Using the spin of an open shell in a 2-RDM bound: 7 electrons in 6 orbitals of CoFH₃²⁻ with its Co–F bond stretched to 3.35 Å

CoFH₃²⁻, tetrahedral at the metal, with its Co–F bond stretched from 1.87 to 3.35 Å. Its heavy atoms lie along y. Bond lengths in Å: Co–H4 1.55. We keep 7 electrons in 6 localized ROHF/def2-SVP orbitals of the doublet, and freeze the other 34. Filled in the mean field: 1 = d(Co), 2 = dx²−y²(Co), 3 = σ(Co–H4). Half filled: 4 = d′(Co). Empty: 5 = d′′(Co), 6 = σ*(Co–H4).

H = Σ h_pq E_pq + ½ Σ (pq|rs)(E_pq E_rs − δ_qr E_ps), where E_pq = a_p†a_q + b_p†b_q, and a and b annihilate up and down electrons. Our bounds are for this finite model, defined by these rounded integrals, with h_pq = h_qp, (pq|rs) = (qp|rs) = (rs|pq) and all others zero. Repulsion integrals under 4 were replaced by their mean field. All energies are in millihartree.
h11 = −4418, h22 = −4388, h33 = −2284, h44 = −4237, h55 = −4180, h66 = −1512, h12 = 22, h13 = −8, h14 = 47, h16 = −75, h23 = −78, h24 = 11, h26 = −261, h34 = 412, h36 = 23, h46 = −39
(11|11) = 964, (11|22) = 883, (11|33) = 338, (11|44) = 853, (11|55) = 878, (11|66) = 345, (22|22) = 945, (22|33) = 345, (22|44) = 873, (22|55) = 839, (22|66) = 346, (33|33) = 534, (33|44) = 347, (33|55) = 330, (33|66) = 291, (44|44) = 909, (44|55) = 813, (44|66) = 343, (55|55) = 875, (55|66) = 343, (66|66) = 293
(12|12) = 36, (14|14) = 39, (15|15) = 20, (16|16) = 4, (23|23) = 5, (24|24) = 27, (25|25) = 34, (26|26) = 12, (34|34) = 18, (36|36) = 41, (45|45) = 37, (46|46) = 7, (56|56) = 10
(11|13) = 7, (11|16) = 19, (11|23) = 7, (11|24) = −5, (11|26) = 61, (11|34) = −80, (11|36) = 15, (11|46) = 9, (22|13) = 8, (22|14) = −18, (22|16) = 16, (22|23) = 5, (22|26) = 66, (22|34) = −86, (22|36) = 12, (22|46) = 7, (33|12) = −7, (33|13) = −7, (33|16) = 4, (33|23) = 17, (33|26) = 6, (33|34) = 6, (33|36) = −86, (44|12) = −8, (44|13) = 7, (44|16) = 15, (44|23) = 6, (44|26) = 60, (44|34) = −91, (44|36) = 9, (44|46) = 7, (55|13) = 6, (55|16) = 17, (55|23) = 6, (55|26) = 57, (55|34) = −74, (55|36) = 15, (55|46) = 10, (66|23) = 4, (66|26) = 6, (66|34) = −11, (66|36) = −12
(12|16) = 4, (12|24) = 10, (23|24) = −5, (23|36) = −4, (26|34) = −8, (34|36) = −8, (36|46) = 5

How cheaply can we narrow the window on the energy E of the lowest doublet, and how much comes from its spin alone? The variational 2-RDM (two-electron reduced density matrix) lower bound, or bootstrap, is a semidefinite program. Its unknowns are the one- and two-body moments (expectation values), and it minimizes ⟨H⟩ under conditions that the true state meets. The moments that it finds, the minimizer, need not be those of any state. They can be taken real, and averaged over spin rotations and the changes of orbitals' signs that leave H unchanged. For an open shell, averaging over rotations makes the program smaller but the bound weaker. We start with the sum rules ⟨N⟩ = 7, ⟨E_pq N⟩ = 7⟨E_pq⟩ and ⟨S²⟩ = ¾, and with ⟨O†O⟩ ≥ 0 for every O that removes two electrons (the P condition), adds two (Q) or moves one (G). Our plan from the start is to take the state with Sz = S in place of the average over rotations. In the first step we compare that with some cheap conditions, and then we set a target for the gap. At each later step we try further conditions, going on to larger ones, up to a limit, if none gains much. We shortlist them by their results, and from that list keep the cheapest that meets the target, or else the cheapest that gains at least half as much as the best.

For orbital 1, say, α1 = a1†a1, β1 = b1†b1, α1′ = 1 − α1, n1 = E11, m1 = 2 − n1, q1 = n1 − 1, S1 is its spin, and s1 projects on single occupation. A configuration lists the number of electrons in each orbital. The upper bound comes from a trial state, here the lowest doublet eigenvector, at −13740.411. Its main configurations, with their weights rounded down, are 222100 94.5%, 202120 3.0%, 022120 1.5%, 102220 0.42%, 220102 0.09%, 122200 0.07%. Numbers are computed in floating point unless they are called proved. Proved bounds are rounded outwards. Unproved energies and gains can be off by 1 in their last digit, as we round them so that they add up. Working uses the printed numbers, an expectation value given without working uses the unrounded moments, and a 0 may be a small number rounded.

Step 1. P, Q and G give −13745.713, which leaves a gap of 5.302. We show a few of the moments, rounded, in units of 10⁻⁴. We mostly pick ones that differ a lot from the trial state's, or that a test below depends on.
moment | meaning | trial state | minimizer
n5 | electrons in d′′(Co) | 1026 | 2891
s4 | d′(Co) singly occupied | 9935 | 8737
S1·S3 | spin correlation of d(Co) and σ(Co–H4) | −1 | −70
S3·S4 | spin correlation of σ(Co–H4) and d′(Co) | 0 | −64
S4·S6 | spin correlation of d′(Co) and σ*(Co–H4) | 0 | −47
E52² | a pair from dx²−y²(Co) to d′′(Co) | −3422 | −5249
E54² | a pair from d′(Co) to d′′(Co) | −7 | −1438
Against the trial state, the minimizer changes the terms of H that move no electrons by +15.79. Among the others, it saves most on moving a pair from dx²−y²(Co) to d′′(Co) (−6.21), then a pair from d′(Co) to d′′(Co) (−5.29), then an electron from d(Co) to d′(Co) (−3.73).

In this step we search separately for inequalities that involve the total spin, and reserve up to two numbered tests for them, even if other kinds of test promise more. To find the other numbered tests, we scan thousands of simple inequalities and equations at the minimizer, and pick a few that it breaks, favouring short ones with a large estimated gain.

(1) While σ(Co–H4) holds one electron, the other orbitals have spin 0 or 1, to make ½ in all. Then S3·S = ½(S² + S3² − (S − S3)²) is ¾ or −¼. So S3·S ≥ −¼ s3.
⟨S3·S⟩ = ⟨¾ s3 + S1·S3 + S2·S3 + S3·S4 + S3·S5 + S3·S6⟩ = ¾(62) + (−70) + (−30) + (−64) + (−34) + 0 = −151.5
⟨¼ s3 + S3·S⟩ = ¼(62) + (−151.5) = −136, which is impossible. The trial state gives 6.4.

(2) The spin of σ*(Co–H4) can't pair fully with dx²−y²(Co) and d′(Co) at once. They have spin j ≤ 1, and its product with a spin ½ is at least −(j + 1)/2. So S6·(S2 + S4) ≥ −s6.
⟨s6 + S2·S6 + S4·S6⟩ = 14 + (−23) + (−47) = −56, which is impossible. The trial state gives 1.9.

(3) An orbital that is empty or doubly occupied acts as a spin ½ (Anderson's pseudospin), which adding a pair flips. W = ¼[(n4 − 1)(n5 − 1) − (E45² + E54²)] is a product of the pseudospins of d′(Co) and d′′(Co). It is ¼ or −¾ if neither is singly occupied, and otherwise 0. So W ≤ ¼(1 − s4).
⟨¼(1 − s4) − W⟩ = ⟨¼ + ¼ q4 − ¼ s4 − ¼ q4n5 + ½ E54²⟩ = 2500 + ¼(379) − ¼(8737) − ¼(773) + ½(−1438) ≈ −502, which is impossible. The trial state gives 5.9.

Erdahl's T1 condition is ⟨O†O + OO†⟩ ≥ 0 for any sum O of products of three annihilators. The three-body terms cancel. T2 is like T1, but for products of a creator followed by two annihilators. T2′ extends T2 by letting each of its two squares add its own single annihilators, on any of the same orbitals, to O. Braces limit O to some orbitals. Three sets in braces give the orbitals for each of O's three factors. Doublet or quartet limits O to that spin. We can ask that a few orbitals have a positive reduced density matrix, with only the electron numbers and spins that the other orbitals can complete. Its higher moments are new unknowns, shared with any other condition on those orbitals.
A condition's cost is its number of Lagrange multipliers: one for an equation or inequality, and r(r + 1)/2 for each spin block with r rows, which makes 2034 for P, Q and G. Its least eigenvalue is that of its matrix at the current minimizer, in the moments' units, with a row for each distinct product of operators. Its gain is the rise in the bound when we add it and solve again. A density matrix has a row for each allowed state. Higher moments are chosen to make the least eigenvalue as large as possible, even where kept conditions share them.
Instead of averaging over rotations, we can take the member |ψ⟩ of the multiplet with Sz = S. Its up and down moments are then separate unknowns, the sum rules say that N↑ − 4, N↓ − 3 and S₊ = Σ a_p†b_p annihilate it, and each block has one change in Sz instead of one spin.
To search for good orbitals for a type of condition, we estimate the gains of many choices, solve with up to three of the most promising, and list the best. Other candidates may just take the orbitals of a numbered test. In all we solve with 14 conditions, and list 9.
condition | cost | least eigenvalue | gain
(2) alone | 1 | – | 0.249
(3) alone | 1 | – | 1.145
(1) alone | 1 | – | 0.569
(1) for every choice of orbitals | 6 | – | 0.980
density matrix of {2,4,5} | 104 | −64 | 2.803
quartet T1 | 210 | −34 | 1.132
T2′ on {2,4,5} | 606 | −834 | 2.044
T1 on {1,2,3}{1,4,5}{2,4,5,6} | 1396 | −515 | 3.249
P, Q and G for Sz = S | 5772 | – | 3.801
Taking Sz = S gains most in this table, but we put a low cap on the others' cost. Adding all of T1 instead would gain 3.893 at a cost of 2695. As planned, we take Sz = S from now on, and the gap falls to 1.501. We set a target of 0.3.

Step 2.
moment | meaning | trial state | minimizer
m2 | holes in dx²−y²(Co) | 709 | 1234
m3n5 | holes in σ(Co–H4) times electrons in d′′(Co) | 13 | 75
α1 − β1 | spin density of d(Co) | 51 | 280
α4 − β4 | spin density of d′(Co) | 9935 | 9605
E52² | a pair from dx²−y²(Co) to d′′(Co) | −3422 | −4512

(4) This tests the amplitude for moving a pair from dx²−y²(Co) to d′′(Co) with the T1 operators u = b1a5b5 and v = b1a2b2, writing (u,v) for ⟨u†v + vu†⟩.
(u,u) = ⟨β1α5β5 + β1′α5′β5′⟩ = ⟨β1′ − β1′α5 − β1′β5 + α5β5⟩ = 381 − 373 − 377 + 628 = 259
(v,v) = ⟨β1α2β2 + β1′α2′β2′⟩ = ⟨1 − β1′ − α2′ − β2′ + β1′α2′ + β1′β2′ + α2′β2′⟩ = 10000 − 381 − 605 − 629 + 287 + 308 + 597 = 9577
(u,v) = ⟨a5†b5†b2a2⟩ = −2256
For O = 5u + v, (O,O) = 25(259) + 9577 + 10(−2256) = −6508, which is impossible. The trial state gives 290.

(5) X = β5 + β6 − β3′ takes integer values, so X(X − 1) ≥ 0.
⟨½X(X − 1)⟩ = ⟨β3′ − β3′β5 − β3′β6 + β5β6⟩ = 27 − 26 − 18 + 5 = −12, which is impossible. The trial state gives 2.5. Mixing in 12/14.5 ≈ 83% of the trial state would repair it, so alone it can close at most that much of the gap.

(6) In a doublet, the spins of σ(Co–H4) and d′′(Co) are correlated equally along every axis, since 3 S3z S5z − S3·S5 has spin 2, which can't couple ½ to ½.
⟨3 S3z S5z − S3·S5⟩ = ⟨−½ α3′α5 + ½ β3′α5 + ½ α3′β5 + a3†b5†b3a5 − ½ β3′β5⟩ = −½(19) + ½(25) + ½(5) + 0 − ½(26) = −7.5, which is impossible.

Spin-resolved P, Q and G count only the part of O|ψ⟩ whose spin equals its Sz = M ≥ 0. With O′ = [S₊, O] and O″ = [S₊, O′], its squared norm is ⟨O†O⟩ − ⟨O′†O′⟩/(2M + 2) + ⟨O″†O″⟩/(2(2M + 2)(2M + 3)). The quadrupole sum rules say that all two-body operators of spin 2 have zero expectation in a doublet.
We solve with 15 conditions, and list 12. From a long list like this one we also drop some at random, but never the best of all.
condition | cost | least eigenvalue | gain
(5) alone | 1 | – | 0.032
T1 on {1}{2,5}{2,5} | 32 | −259 | 0.687
T1 on {1}{2,5}{1,2,5} | 58 | −261 | 0.705
T1 on {1,2,5} | 92 | −263 | 0.712
quadrupole sum rules | 120 | – | 0.093
density matrix of {1,2,5} | 218 | – | 0.884
density matrix of {3,5,6} | 218 | – | 0.184
density matrices of all pairs | 390 | – | 0.053
T2 on {2,5}†{1,4}{2,5} | 672 | −271 | 0.878
spin-resolved Q | 786 | −0.97 | 0.004
spin-resolved P | 786 | −3.7 | 0.007
spin-resolved G | 3294 | −8.5 | 0.082
We keep T1 on {1}{2,5}{2,5}, and the gap falls to 0.814.

Step 3.
moment | meaning | trial state | minimizer
m2 | holes in dx²−y²(Co) | 709 | 863
s4 | d′(Co) singly occupied | 9935 | 9798
m3n5 | holes in σ(Co–H4) times electrons in d′′(Co) | 13 | 76
α2 − β2 | spin density of dx²−y²(Co) | 9 | 74
α4 − β4 | spin density of d′(Co) | 9935 | 9779

(7) This tests the amplitude for moving a pair from dx²−y²(Co) to d′′(Co) with the T1 operators u = a2b2b4, v = b4a5b5 and w = b1a5b5.
(u,u) = ⟨α2β2β4 + α2′β2′β4′⟩ = ⟨β4 + α2′β2′ − α2′β4 − β2′β4⟩ = 313
(v,v) = ⟨β4α5β5 + β4′α5′β5′⟩ = ⟨1 − β4 − α5 − β5 + β4α5 + β4β5 + α5β5⟩ = 9456
(w,w) = ⟨β1α5β5 + β1′α5′β5′⟩ = ⟨β1′ − β1′α5 − β1′β5 + α5β5⟩ = 353
(u,v) = ⟨a5†b5†b2a2⟩ = −1825
(u,w) = 0
(v,w) = ⟨−b4†b1 + b4†b1α5 + b4†b1β5⟩ = 241
For O = 11u + 2v − w, (O,O) = 121(313) + 4(9456) + 353 + 44(−1825) − 22(0) − 4(241) = −5214, which is impossible. The trial state gives 148.

(8) X = α5 + β6 − β3′ takes integer values, so X(X − 1) ≥ 0.
⟨½X(X − 1)⟩ = ⟨β3′ − β3′α5 − β3′β6 + α5β6⟩ = 27 − 26 − 19 + 8 = −10, which is impossible. The trial state gives 2.5. So alone it can close at most 10/12.5 ≈ 80% of the gap.

We solve with 17 conditions, and list 12.
condition | cost | least eigenvalue | gain
(8) alone | 1 | – | 0.023
(8) for every choice of orbitals | 60 | – | 0.029
T1 on {2,4,5} | 92 | −38 | 0.063
T1 on {1,4}{2,5}{2,5} | 116 | −46 | 0.167
quadrupole sum rules | 120 | – | 0.087
T2′ on {5,6} | 216 | −7.1 | 0.012
density matrix of {1,2,5} | 218 | – | 0.197
T1 on {1,2,4,5} | 620 | −53 | 0.263
spin-resolved P | 786 | −3.8 | 0.009
spin-resolved Q | 786 | −3.4 | 0.012
T1 on {6}{3,4,6}{1,2,3,4,5} | 868 | −12 | 0.231
spin-resolved G | 3294 | −7.3 | 0.077
The last addition has raised the gain of spin-resolved Q from 0.004 to 0.012. We keep T1 on {1,4}{2,5}{2,5}, and the gap falls to 0.647.

Step 4. The unit is now 10⁻⁵.
moment | meaning | trial state | minimizer
s4 | d′(Co) singly occupied | 99347 | 98504
m2n6 | holes in dx²−y²(Co) times electrons in σ*(Co–H4) | 70 | 630
α2 − β2 | spin density of dx²−y²(Co) | 90 | 425
α4 − β4 | spin density of d′(Co) | 99346 | 98345
E62² | a pair from dx²−y²(Co) to σ*(Co–H4) | −1166 | −4046
Against the trial state, the minimizer changes the terms of H that move no electrons by +1.54. Among the others, it saves most on moving a pair from dx²−y²(Co) to σ*(Co–H4) (−0.35), then a pair from σ(Co–H4) to σ*(Co–H4) (−0.34), then an electron from σ(Co–H4) to d′(Co) (−0.29).

(9) This tests the amplitude for moving an electron from σ(Co–H4) to d′(Co) with the T1 operators u = a2b3a6, v = a2b4a6 and w = a2b2a6.
(u,u) = ⟨α2β3α6 + α2′β3′α6′⟩ = ⟨α6 + α2′β3′ − α2′α6 − β3′α6⟩ = 190 + 136 − 144 − 183 = −1, which is already impossible
(v,v) = ⟨α2β4α6 + α2′β4′α6′⟩ = ⟨α2′ − α2′β4 − α2′α6 + β4α6⟩ = 3673 − 665 − 144 + 141 = 3005
(w,w) = ⟨α2β2α6 + α2′β2′α6′⟩ = ⟨α6 + α2′β2′ − α2′α6 − β2′α6⟩ = 190 + 3615 − 144 − 157 = 3504
(u,v) = ⟨−b4†b3α2′ + b4†b3α6⟩ = −(−471) + (−5) = 466
(u,w) = ⟨−b3†b2α2′ + b3†b2α6⟩ = −262 + 3 = −259
(v,w) = ⟨−b4†b2α2′ + b4†b2α6⟩ = −(−135) + 5 = 140
For O = 12u − 2v + w, (O,O) = 144(−1) + 4(3005) + 3504 − 48(466) + 24(−259) − 4(140) = −13764, which is impossible. The trial state gives 6338.

We solve with 15 conditions, and list 11.
condition | cost | least eigenvalue | gain
(9) with any coefficients | 6 | −93 | 0.035
quadrupole sum rules | 120 | – | 0.071
T2′ on {1,3} | 216 | −44 | 0.005
T1 on {6}{2,3,4}{2,3,4,6} | 252 | −160 | 0.169
density matrices of all pairs | 390 | – | 0.052
T2 on {2,3,6}†{6}{3,4,6} | 504 | −45 | 0.154
T1 on {1,2,4,5} | 620 | −231 | 0.096
T1 on {2,3,4,6} | 620 | −170 | 0.205
spin-resolved Q | 786 | −44 | 0.019
spin-resolved P | 786 | −48 | 0.010
spin-resolved G | 3294 | −54 | 0.070
We keep T1 on {6}{2,3,4}{2,3,4,6}, and the gap falls to 0.478.

Step 5. The unit is now 10⁻⁴.
moment | meaning | trial state | minimizer
q4 | excess electrons in d′(Co) | 62 | 103
s4 | d′(Co) singly occupied | 9935 | 9860
α4 − β4 | spin density of d′(Co) | 9935 | 9842
α5 − β5 | spin density of d′′(Co) | 0 | 37
E63² | a pair from σ(Co–H4) to σ*(Co–H4) | −636 | −696

(10) In a doublet, the spins of d(Co) and d′(Co) are correlated equally along every axis, since 3 S1z S4z − S1·S4 has spin 2, which can't couple ½ to ½.
⟨3 S1z S4z − S1·S4⟩ = ⟨−½ α1′α4 + ½ β1′α4 + ½ α1′β4 + a1†b4†b1a4 − ½ β1′β4⟩ = −½(167) + ½(228) + ½(16) + 5 − ½(107) = −10, which is impossible.

We solve with 21 conditions, and list 12.
condition | cost | least eigenvalue | gain
quadrupole sum rules | 120 | – | 0.051
T2′ on {5,6} | 216 | −5.8 | 0.008
density matrix of {2,3,6} | 218 | – | 0.150
T1 on {1,2,4,5} | 620 | −21 | 0.075
T1 on {2,3,4,6} | 620 | −2.9 | 0.036
spin-resolved Q | 786 | −1.7 | 0.003
spin-resolved P | 786 | −4.1 | 0.006
T2 on {1,2,3,4,6}†{6}{2,3} | 1040 | −7.1 | 0.103
T2 on {1,2,3,4,6}†{6}{1,2,3} | 2310 | −9.0 | 0.155
T1 on {1,5}{1,2,6}{1,2,3,4} | 2660 | −14 | 0.110
T1 on {1,2,3,5,6} | 2660 | −12 | 0.147
spin-resolved G | 3294 | −5.0 | 0.062
We keep the density matrix of {2,3,6}, and the gap falls to 0.328.

Step 6.
moment | meaning | trial state | minimizer
q4 | excess electrons in d′(Co) | 62 | 108
s4 | d′(Co) singly occupied | 9935 | 9854
α1 − β1 | spin density of d(Co) | 51 | 86
α4 − β4 | spin density of d′(Co) | 9935 | 9841
E52² | a pair from dx²−y²(Co) to d′′(Co) | −3422 | −3502

(11) In a doublet, the spins of d(Co) and dx²−y²(Co) are correlated equally along every axis, since S1·S2 − 3 S1z S2z has spin 2, which can't couple ½ to ½.
⟨S1·S2 − 3 S1z S2z⟩ = ⟨−½ α1′α2′ + ½ β1′α2′ + ½ α1′β2′ − a1†b2†b1a2 − ½ β1′β2′⟩ = −½(1) + ½(51) + ½(6) − 1 − ½(69) = −7.5, which is impossible.

We solve with 11 conditions, and list 8.
condition | cost | least eigenvalue | gain
quadrupole sum rules | 120 | – | 0.045
T2 on {2,5}†{1,4}{2,5} | 672 | −12 | 0.039
spin-resolved Q | 786 | −1.0 | 0.004
spin-resolved P | 786 | −2.4 | 0.001
T2′ on {2,4,5} | 1896 | −20 | 0.042
T1 on {5,6}{1,3,4}{2,4,6} | 2162 | −11 | 0.076
T2 on {1,2,3,4,6}†{6}{1,2,3} | 2310 | −8.6 | 0.073
spin-resolved G | 3294 | −4.4 | 0.033
We keep the quadrupole sum rules, and the gap falls to 0.283.

That meets the target. All three spin-resolved conditions and the quadrupole sum rules, in place of our additions, would leave 1.335. Leaving out each addition in turn would lose 0.000, 0.175, 0.046, 0.144 and 0.045. So T1 on {1}{2,5}{2,5}, the costliest that the target can spare, could now be dropped, which would save 32 and leave a gap of 0.283. For comparison, P, Q and G for Sz = S would leave 0.108 with all of T1 at a cost of 8610, or 0.005 with all of T2′ at a cost of 109632.

For the conditions that we kept, the Lagrange multipliers write H as a constant plus terms with nonnegative expectation values (a sum-of-squares certificate, too long to print). Rounding them and the trial state, checking in exact arithmetic and rounding the result outwards proves −13740.694 ≤ E ≤ −13740.410.
Evaluating the certificate in the trial state shows where the remaining gap is, rounded so as to add up: 0.015 in P, 0.038 in Q, 0.165 in G, 0.023 in T1 on {1,4}{2,5}{2,5}, 0.018 in T1 on {6}{2,3,4}{2,3,4,6} and 0.024 in the density matrix of {2,3,6}. The other conditions have under 0.001 each.